Temple and Schur bounds for Ni₄ as a square

All 4 sites are Ni²⁺ (s = 1). H = Σ J Sᵢ·Sⱼ over 4 bonds (model values, cm⁻¹):
J = 14 on 1–2, 2–3
J = 12 on 1–4
J = 10 on 3–4
Bound E(S), the lowest energy of total spin S, and find the ground state's spin.

Bounds are rounded outwards (lower ones down, upper ones up), and the squared elements w and the terms of Schur's sum are rounded up. Errors and differences come from the printed numbers.

With S(…) summing spins, H is H₀ = 12 S(1,3)·S(2,4) plus V = 2 S₁·S₂ + 2 S₂·S₃ − 2 S₃·S₄. If S(1,3) and S(2,4) have spins a and b, H₀ has Kambe's levels ε = −6 a(a+1) − 6 b(b+1) + 6 S(S+1). Piece by piece,
  2 S₂·S(1,3) ≥ −2×1×(2 + 1) = −6
  −2 S₃·S₄ ≥ −2×1×1 = −2
So V ≥ −6 − 2 = −8.

By Weyl, a sector's nth level is at least its nth ε − 8; ρ is this bound for n = 2. Its first Kambe state has ⟨H⟩ = η ≥ E, where each bond of V adds J × projection factors × the dot product of the groups it joins. V's squared elements w to other states follow from 6j symbols, and only nonzero ones are listed. Temple gives E ≥ η − Σw/(ρ − η) if η < ρ. The Schur complement gives E ≥ L if L < ρ and Σ w/(ε − 8 − L) ≤ η − L.

S = 0, 3 multiplets: (a, b) = (2, 2) at ε = −72, (1, 1) at −24, (0, 0) at 0.
  η = −72 + 2×(1/2)×(1/2)×(−6) + 2×(1/2)×(1/2)×(−6) − 2×(1/2)×(1/2)×(−6) = −75, and ρ = −32.
  To (1, 1) at −24: w = (2 − 2 − 2)²×5/12 < 1.66667
  Temple: E ≥ −75 − 1.66667/43 ≥ −75.0388.
  Schur: L = −75.0388 works, as 1.66667/43.0388 ≤ 0.0387249 ≤ 0.0388.

S = 1, 6 multiplets: (a, b) = (2, 2) at ε = −60, (1, 2) at −36, (2, 1) at −36, (1, 1) at −12, …
  η = −60 + 2×(1/2)×(1/2)×(−5) + 2×(1/2)×(1/2)×(−5) − 2×(1/2)×(1/2)×(−5) = −62.5, and ρ = −44.
  To (1, 2) at −36: w = (2 − 2 + 2)²×3/16 = 0.75
  To (2, 1) at −36: w = (2 + 2 + 2)²×3/16 = 6.75
  To (1, 1) at −12: w = (2 − 2 − 2)²×5/16 = 1.25
  Temple: E ≥ −62.5 − 8.75/18.5 ≥ −62.9730.
  Schur: L = −62.9255 works, as 0.75/18.9255 + 6.75/18.9255 + 1.25/42.9255 ≤ 0.03963 + 0.35667 + 0.02913 = 0.42543 ≤ 0.4255.

Diagonalization certifies −75.033359 ≤ E(0) ≤ −75.033358. Errors from that upper end, relative to η − E ≈ −75 + 75.033358 = 0.033358, with Schur and Ritz keeping the lowest Kambe states exactly:
  Weyl: ≥ −80 (14889%)
  Temple: ≥ −75.0388 (16%)
  1 state: ≥ −75.0388 (16%), ≤ −75 (100%)
  2 states: ≥ −75.033365 (0.021%), ≤ −75.033311 (0.14%)
With the true second level, about −25.1784, in place of ρ, Temple's formula would give −75 − 1.66667/49.8216 ≈ −75.033453, an error of 0.28%.

For other spins Weyl gives E(2) ≥ −44 from (2, 2), E(3) ≥ −8 from (2, 2), E(4) ≥ 40 from (2, 2). So S = 0 is lowest, by between −62.9255 + 75.033358 = 12.107858 and −62.5 + 75.033359 = 12.533359 cm⁻¹.